Moment hierarchy for the transverse-field Ising ferromagnet on the rhombus-decorated diamond lattice, h = 1.5

Spins 1/2 with Pauli matrices X, Y, Z sit on the infinite diamond lattice with every bond replaced by two paths of two bonds. Its 3D cell has ten sites (A1, A2, B1 to B8), and B7(0,0,−1) is B7 shifted by (0,0,−1) cells. Each cell's 16 bonds are equivalent, with J = −1: A1–B1, A1–B2, A1–B3, A1–B4, A1–B5, A1–B6, A1–B7(0,0,−1), A1–B8(0,1,0), A2–B1, A2–B2, A2–B3(0,−1,0), A2–B4(0,0,1), A2–B5(−1,0,0), A2–B6(−1,0,0), A2–B7, A2–B8.
H = Σ J ZᵢZⱼ − h Σ Xᵢ counts each bond once, with h = 1.5. Bound the ground-state energy per site, e.

Bounds and proved ranges are rounded outwards (lower ends down, upper ends up), and a tiny safety margin can shift even round values. Gaps and percentages come from the printed numbers.

Let z be the mean of ⟨ZZ⟩ over the bonds and x(A), x(B) those of ⟨X⟩ over each letter's sites. Then e = −1.6 z − 0.3 x(A) − 1.2 x(B). Squares give a first bound. Products are symmetrized, so that anticommuting strings cancel, and a string outside H is bounded by ±1.
Call A1 site 0 and B1, B2, B3, B4, B5, B6, B7(0,0,−1), B8(0,1,0) sites 1 to 8, with T₁ = Z₀Z₁+Z₀Z₂+Z₀Z₃+Z₀Z₄+Z₀Z₅+Z₀Z₆+Z₀Z₇+Z₀Z₈ and T₂ = X₀. For V = −1.46 + 0.13 T₁ + T₂,
  0 ≤ V² = 2.1316 − 0.3796 T₁ − 2.92 T₂ + 0.0169 T₁² + 0.26 T₁T₂ + T₂².
On average T₁ = 8z, T₂ = x(A), T₁² ≤ 64, T₁T₂ = 0 and T₂² = 1, so −3.0368 z − 2.92 x(A) ≥ −4.2132.
Call B1 site 0 and A1, A2 sites 1 to 2, with T₁ = Z₀Z₁+Z₀Z₂ and T₂ = X₀. For V = −1.46 + 0.53 T₁ + T₂,
  0 ≤ V² = 2.1316 − 1.5476 T₁ − 2.92 T₂ + 0.2809 T₁² + 1.06 T₁T₂ + T₂².
On average T₁ = 2z, T₂ = x(B), T₁² ≤ 4, T₁T₂ = 0 and T₂² = 1, so −3.0952 z − 2.92 x(B) ≥ −4.2552.
Multiplying by 0.1027 and 30/73 and adding gives e ≥ −2.18141 + R, with the remainder R = −0.01613 z − 0.00012 x(A) (rounded away from zero). Since z ≤ 1 and x(A) ≤ 1, R ≥ −0.01625. So e ≥ −2.1977.

Any state bounds e from above. These repeat a unit along the given cell vectors, perhaps with commuting or disjoint gates on top, so that interval arithmetic can evaluate them on the infinite lattice.
optimized unit | repeated by | e ≤
ten unentangled spins | (1,0,0) (0,1,0) (0,0,1) | −2.0348
ten spins with 16 commuting gates exp(−iθSᶻSᶻ), one a bond, in local axes | (1,0,0) (0,1,0) (0,0,1) | −2.0371
one 11-site and one 9-site cluster | (1,0,0) (0,1,2) (0,1,0) | −2.0363
one 10-site cluster joined by two 4-site gates | (1,0,0) (0,1,0) (0,0,1) | −2.0373

The matrix ⟨P†Q⟩ over any list of operators is positive semidefinite in every state. A ground state averaged over symmetries keeps its energy, so entries can be equated under translations and 96 point operations, and many vanish or coincide by spin symmetries and time reversal. Optimizing over the remaining entries, or moments, is a semidefinite program, whose dual certificate is verified in interval arithmetic. Lists are centred on A1 and B1, with 1 included, and reach is the sum of an operator's sites' distances from the centre, in bonds. For example, with A1, B1, B2, B3 as sites 0 to 3, the matrix's real part includes
P \ Q | Z₀ | Z₁ | Z₂ | Z₃ | iY₀
Z₀ | 1 | z | z | z | x(A)
Z₁ | z | 1 | ⟨Z₁Z₂⟩ | ⟨Z₁Z₃⟩ | 0
Z₂ | z | ⟨Z₁Z₂⟩ | 1 | ⟨Z₂Z₃⟩ | 0
Z₃ | z | ⟨Z₁Z₃⟩ | ⟨Z₂Z₃⟩ | 1 | 0
iY₀ | x(A) | 0 | 0 | 0 | 1

rung | operators added (how many at each centre) | moments | e ≥ | relative gap to −2.0373 | uncertified z, x(A), x(B) | seconds
1 | X, Y, Z to reach 1 (27+9); H's own bond strings to reach 1 (8+2) | 21 | −2.0876 | 2.5% | 0.74, 0.39, 0.65 | <0.1
2 | X, Y, Z to reach 3 (111+66); H's own bond strings to reach 3 (16+16) | 98 | −2.0580 | 1.0% | 0.76, 0.33, 0.63 | 0.2
3 | other Pauli strings on bonds to reach 3 (128+128) | 333 | −2.0400 | 0.13% | 0.76, 0.26, 0.62 | 0.9
4 | products of spins two steps apart to reach 2 (288+126) | 941 | −2.0389 | 0.079% | 0.76, 0.26, 0.62 | 5
5 | X, Y, Z to reach 4 (147+174); H's own bond strings to reach 9 (136+100); other Pauli strings on bonds to reach 5 (320+224) | 2478 | −2.0382 | 0.044% | 0.76, 0.25, 0.62 | 26

Starting from rung 4's −2.0389, each group of operators is either dropped or extended by one shell, and the extensions' gains were used to choose rung 5:
operators | e ≥ if dropped | next reach (how many) | moments | e ≥ if extended
X, Y, Z | −2.0395 | 4 (147+174) | 1276 | −2.0386
H's own bond strings | −2.0391 | 5 (40+28) | 1042 | −2.0386
other Pauli strings on bonds | −2.0408 | 5 (320+224) | 1575 | −2.0383
products of spins two steps apart | −2.0400 | not run | – | –
Dropping other Pauli strings on bonds costs most, 0.0019 or 119% of that rung's gap. Of the extensions that were run, that of other Pauli strings on bonds gains most, 0.0006 or 38% of that rung's gap.

Rung 5 raises the −2.1977 worked out above to −2.0382, with a separate certificate that isn't printed. So −2.0382 ≤ e ≤ −2.0373. Quantum Monte Carlo on 640 sites at temperature 1/10 gives an uncertified −2.0378 ± 0.0005. Minimizing and maximizing a mean under rung 4 and e ≤ −2.0373 bounds it too.
symmetry-averaged mean | rung 5, uncertified | best trial state | proved range
z | 0.763 | 0.765 | 0.732 to 0.790
x(A) | 0.253 | 0.247 | 0.205 to 0.308
x(B) | 0.617 | 0.616 | 0.585 to 0.652
ZZ on A1–A2 (2 steps) | 0.932 | not run | 0.898 to 0.957
ZZ on A1–B7 (3 steps) | 0.759 | not run | 0.725 to 0.787
ZZ on A1–A1(1,0,0) (4 steps) | 0.931 | not run | 0.899 to 0.957

At other values of h, rung 4 and a state with commuting gates, its repeating unit and angles chosen afresh for each row, give these bounds, beside the rung's uncertified means:
h | e ≥ | e ≤ | relative gap | z | x(A) | x(B) | ZZ on A1–A2
0 | −1.6001 | −1.5999 | 0.013% | 1.00 | 0.00 | 0.00 | 1.00
0.5 | −1.6526 | −1.6524 | 0.012% | 0.97 | 0.07 | 0.24 | 1.00
1 | −1.8035 | −1.8031 | 0.022% | 0.88 | 0.15 | 0.45 | 0.98
2 | −2.3469 | −2.3402 | 0.29% | 0.61 | 0.41 | 0.75 | 0.81
2.5 | −2.7211 | −2.7043 | 0.62% | 0.43 | 0.61 | 0.86 | 0.58
3.5 | −3.6245 | −3.6136 | 0.30% | 0.18 | 0.89 | 0.97 | 0.12